The first electron miniband of a nonpolar ZnO/MgZnO superlattice with eight layers in 10 nm

At zero in-plane momentum, an electron's envelope u(z) has H = −(d/dz) p (d/dz) + V, with p = (38.1/m) meV nm² for a relative mass m. These model layers repeat without end:

layer | material | d (nm) | V (meV) | m
1 | Mg0.3Zn0.7O | 1.2 | 420 | 0.3
2 | ZnO | 2 | 0 | 0.24
3 | Mg0.3Zn0.7O | 0.5 | 420 | 0.3
4 | ZnO | 1.5 | 0 | 0.24
5 | Mg0.3Zn0.7O | 0.8 | 420 | 0.3
6 | ZnO | 2 | 0 | 0.24
7 | Mg0.3Zn0.7O | 0.5 | 420 | 0.3
8 | ZnO | 1.5 | 0 | 0.24

Enclose miniband 1 for all Bloch vectors, in meV.

All bounds are rounded outwards (lower ones down, upper ones up). Widths, gaps and percentages come from the printed bounds.

A free (Neumann) cut lets u jump, so it can only lower the levels. A hard (Dirichlet) one forces u = 0, and can only raise them. Neither leaves any dependence on the Bloch vector. Cutting all eight interfaces leaves boxes with levels V + p(jπ/d)², from j = 0 if free and j = 1 if hard. Here p ≈ 127, 158.75, 127, 158.75, 127, 158.75, 127, 158.75 and pπ²/d² ≈ 870, 392, 5014, 696, 1958, 392, 5014, 696. Rounded outwards, the free levels start 0, 0 and the hard ones 392, 392.

Cutting through the middles of layers 1, 3, 5 and 7 leaves four wells.

between layers | lowest free levels ≥ | lowest hard levels ≤
1 and 3 | 88.8 | 194.8, 782.2
3 and 5 | 106.4 | 320.5
5 and 7 | 80.8, 402.7 | 212.8
7 and 1 | 117.7 | 287.5

Sorted, these put miniband 1 in [80.8, 194.8] and miniband 2 above 88.8, which doesn't separate them.

Each level is certified by a count. A layer's solution with end values u and w gives ⟨H − E⟩ = a(u² + w²) − 2buw, where q = √(|E − V|/p), a = pq cot qd and b = pq/sin qd (hyperbolic if E < V). Adding these forms gives an exact Schur complement, a cyclic matrix in which neighbouring interfaces couple by −b (the last by +b if u is antiperiodic). So the levels below E number Σ ⌊qd/π⌋, over layers with E > V, plus that matrix's negative pivots (Wittrick–Williams).

By Floquet theory the bottom of miniband 1 is the first periodic level. At E = 94.7, with p and q unrounded in the later columns:

layer | E − V | q | qd | a | b
1 | −325.3 | 1.6004 | 1.921 | 212.18 | 60.87
2 | 94.7 | 0.7724 | 1.545 | 3.20 | 122.65
3 | −325.3 | 1.6004 | 0.800 | 306.03 | 228.79
4 | 94.7 | 0.7724 | 1.159 | 53.62 | 133.82
5 | −325.3 | 1.6004 | 1.280 | 237.29 | 122.44
6 | 94.7 | 0.7724 | 1.545 | 3.20 | 122.65
7 | −325.3 | 1.6004 | 0.800 | 306.03 | 228.79
8 | 94.7 | 0.7724 | 1.159 | 53.62 | 133.82

From the interface before layer 1, the diagonal is 265.80, 215.38, 309.23, 359.65, 290.91, 240.49, 309.23, 359.65 and the corner entry −133.82. These rounded entries have pivots 266, 201, 235, 136, 160, 147, 207, 1.1, of the same signs as the exact ones, so the count is 0 + 0 = 0 and the bottom is above 94.7.

The top of miniband 1 is the first antiperiodic level. At E = 101.6:

layer | E − V | q | qd | a | b
1 | −318.4 | 1.5834 | 1.900 | 210.29 | 61.53
2 | 101.6 | 0.8000 | 1.600 | −3.71 | 127.05
3 | −318.4 | 1.5834 | 0.792 | 304.97 | 229.29
4 | 101.6 | 0.8000 | 1.200 | 49.38 | 136.26
5 | −318.4 | 1.5834 | 1.267 | 235.77 | 123.09
6 | 101.6 | 0.8000 | 1.600 | −3.71 | 127.05
7 | −318.4 | 1.5834 | 0.792 | 304.97 | 229.29
8 | 101.6 | 0.8000 | 1.200 | 49.38 | 136.26

From the interface before layer 1, the diagonal is 259.67, 206.58, 301.26, 354.35, 285.15, 232.06, 301.26, 354.35 and the corner entry 136.26. These rounded entries have pivots 260, 192, 217, 112, 120, 106, 148, −0.40, of the same signs as the exact ones, so the count is 0 + 1 = 1 and the top is below 101.6.

Bisecting on the same count gives the levels for each choice of cut:

cut at | bottom ≥ | top ≤ | excess over the last row's width | time
every interface | 0 | 392 | 5665% | –
every barrier | 80.8 | 194.8 | 1576% | 0.1 s
middle of layer 1 only | 94.54 | 101.62 | 4.1% | 65 ms on average
middle of layer 2 only | 90.3 | 104.0 | 101% | –
middle of layer 3 only | 93.5 | 105.6 | 78% | –
middle of layer 4 only | 93.2 | 107.9 | 116% | –
middle of layer 5 only | 93.3 | 110.5 | 153% | –
middle of layer 6 only | 93.7 | 107.7 | 106% | –
middle of layer 7 only | 89.2 | 105.9 | 146% | –
middle of layer 8 only | 89.9 | 103.8 | 104% | –
no cut | 94.78 | 101.58 | – | 56 ms

The free cut in layer 7 loses about 5.6 at the bottom. Adding γu² just after it and subtracting γu² just before it changes nothing in the uncut crystal, but makes the bound 92.99 at γ = −20, 94.78 at γ = −41 and 77.07 at γ = −82 meV nm. These γ are chosen from the uncut crystal's edge state, as about half, once and twice its p(du/dz)/u ≈ −41.0 there.

With no cut, the bottom is also at most 94.79 and the top at least 101.57, so the width lies in [6.78, 6.80]. Miniband 2 starts in [110.58, 110.59], so the gap above lies in [9.00, 9.02].